Lowest level of a quantum-well structure with 250 meV barriers

In this cross-section the outer rectangles reach to infinity. The inner columns are 3, 5 and 8 nm wide, and the inner rows, from the top, 6 and 4 nm high.

  1   [2]   3   [4]   5
  6   [7]  [8]  [9]  10
 11  [12] [13] [14] [15]
 16   17   18  [19]  20

Brackets mark the well material, with V = 0 and effective mass m = 0.067. Elsewhere V = 250 meV and m = 0.092. Bound the lowest level E of −∇·c∇ + V in the plane, where c = (38.1/m) meV·nm², and its binding energy below the continuum of the quantum wells. Where is the coarse lower bound's slack?

Bounds, including those on the binding energy, are rounded outwards (lower ones down, upper ones up). Gaps and binding energies come from the printed bounds.

In meV and nm, c = 568.7 in the well and 414.1 outside. Motion along any one column or row costs at least that line's one-dimensional lowest level ε.

line | well widths | ε ≥
column 1, 6, 11, 16 | no well | 250
column 2, 7, 12, 17 | unbounded | 0
column 3, 8, 13, 18 | 10 nm | 30.5
column 4, 9, 14, 19 | unbounded | 0
column 5, 10, 15, 20 | 4 nm | 96.2
row 1, 2, 3, 4, 5 | 3 nm and 8 nm | 41.9
row 6, 7, 8, 9, 10 | 16 nm | 14.6
row 11, 12, 13, 14, 15 | unbounded | 0
row 16, 17, 18, 19, 20 | 8 nm | 41.9

The outermost lines put the continuum's edge between 41.9360 and 41.9361. With ε as the potential along the other axis, and the smaller c throughout, the adiabatic bound is E ≥ 19.6 by columns and 21.6 by rows. Hard walls around a 16×10 nm rectangle give E ≤ 568.7×89π²/6400 ≤ 78.1, too high to show binding.

Hersch's method gives each shared border its own number p, and adds p∫ψ² over that border to the energy on one side and −p∫ψ² on the other, which changes nothing in total. Each rectangle then separates into intervals with these Robin coefficients at their ends (c∂ψ/∂n + pψ = 0), and E is at least the lowest rectangle's level. The table gives each interval's two coefficients and its ground state, with rounded constants and coordinates measured within the rectangle, and adds up the exact levels, each rounded down.

rectangle | x ends: ground state | y ends: ground state | level ≥
1 | (open, −280): exp(0.676x) | (−105, open): exp(−0.254y) | 250 − 189.4 − 26.7 = 33.9
2 | (280, 110): cos(0.427x − 0.86) | (−205, open): exp(−0.360y) | 103.7 − 74.0 = 29.7
3 | (−110, −215): cosh(0.534x − 0.55) | (−205, open): exp(−0.495y) | 250 − 118.2 − 101.5 = 30.3
4 | (215, 300): sin(0.260(8−x) + 0.46) | (−70, open): exp(−0.123y) | 38.4 − 8.7 = 29.7
5 | (−300, open): exp(−0.724x) | (−10, open): exp(−0.0241y) | 250 − 217.4 − 0.3 = 32.3
6 | (open, −310): exp(0.749x) | (20, 105): cos(0.194y − 0.24) | 250 − 232.1 + 15.5 = 33.4
7 | (310, −110): sin(0.0933x + 0.17) | (30, 205): sin(0.213(6−y) + 0.53) | 4.9 + 25.8 = 30.7
8 | (110, −40): sin(0.0955x + 0.46) | (25, 205): sin(0.209(6−y) + 0.53) | 5.1 + 24.8 = 29.9
9 | (40, 260): sin(0.191(8−x) + 0.40) | (0, 70): cos(0.128y) | 20.7 + 9.2 = 29.9
10 | (−260, open): exp(−0.628x) | (−145, 10): cosh(0.359(6−y) + 0.067) | 250 − 163.3 − 53.3 = 33.4
11 | (open, −315): exp(0.761x) | (200, −20): sin(0.230y + 0.44) | 250 − 239.6 + 21.8 = 32.2
12 | (315, −120): sinh(0.0439x + 0.079) | (335, −30): sin(0.242y + 0.39) | −1.1 + 33.2 = 32.1
13 | (120, −40): sin(0.104x + 0.46) | (200, −25): sin(0.207y + 0.53) | 6.1 + 24.4 = 30.5
14 | (40, 135): cos(0.169x − 0.40) | (65, 0): cos(0.157(4−y)) | 16.1 + 14.0 = 30.1
15 | (−135, open): exp(−0.237x) | (150, 145): cos(0.332y − 0.67) | −32.1 + 62.5 = 30.4
16 | (open, −225): exp(0.543x) | (open, −200): exp(0.483y) | 250 − 122.3 − 96.6 = 31.1
17 | (225, 15): sin(0.361x + 0.59) | (open, −335): exp(0.809y) | 250 + 54.0 − 271.0 = 33.0
18 | (−15, −220): cosh(0.537x − 0.068) | (open, −200): exp(0.483y) | 250 − 119.4 − 96.6 = 34.0
19 | (220, 260): sin(0.256(8−x) + 0.51) | (open, −65): exp(0.114y) | 37.2 − 7.5 = 29.7
20 | (−260, open): exp(−0.628x) | (open, −150): exp(0.362y) | 250 − 163.3 − 54.4 = 32.3

Hence E ≥ 29.7, set by rectangles 2, 4 and 19. Subdividing tightens this. Each row below uses the optimal p on its grid for the lower bound, and Rayleigh–Ritz with piecewise biquadratic functions for the upper one. Those end in exponential tails.

parts per inner side | per open side | numbers p | lower | upper | gap/binding | time
1 | 1 | 31 | 30.16 | 34.82 | 45% | 7 ms
2 | 2 | 142 | 31.17 | 31.84 | 6.5% | 20 ms
4 | 4 | 604 | 31.44 | 31.59 | 1.4% | 60 ms
8 | 8 | 2488 | 31.537 | 31.573 | 0.35% | 0.3 s
16 | 17 | 10676 | 31.5626 | 31.5715 | 0.086% | 1.5 s

It binds by 10.3645 to 10.3735 meV (the table divides by the first), where the adiabatic bound allows 20.4 and the certificate 12.3.

With undivided rectangles, the best p makes all 20 levels equal, and their Lagrange multipliers act as probabilities. On the best trial state the 20 inequalities have a total slack of 31.5715 − 30.16 ≈ 1.4. The shares, uncertified, are:

rectangle | multiplier | trial probability | slack
9 | 26.4% | 28.4% | 8.2%
14 | 18.4% | 19.6% | 8.9%
19 | 15.1% | 13.5% | 9.2%
8 | 13.0% | 12.8% | 2.9%
4 | 11.6% | 10.8% | 8.2%
13 | 7.4% | 7.2% | 4.4%
7 | 1.9% | 1.9% | 0.3%
15 | 2.0% | 1.4% | 4.6%
12 | 1.0% | 0.9% | 0.2%
18 | 0.8% | 0.9% | 19.6%
3 | 0.7% | 0.9% | 16.1%
10 | 0.5% | 0.6% | 8.2%
20 | 0.5% | 0.5% | 7.0%
5 | 0.3% | 0.2% | 0.5%
2 | 0.2% | 0.2% | 0.9%
17 | <0.1% | <0.1% | 0.7%
the other four together | 0.2% | 0.2% | 0.1%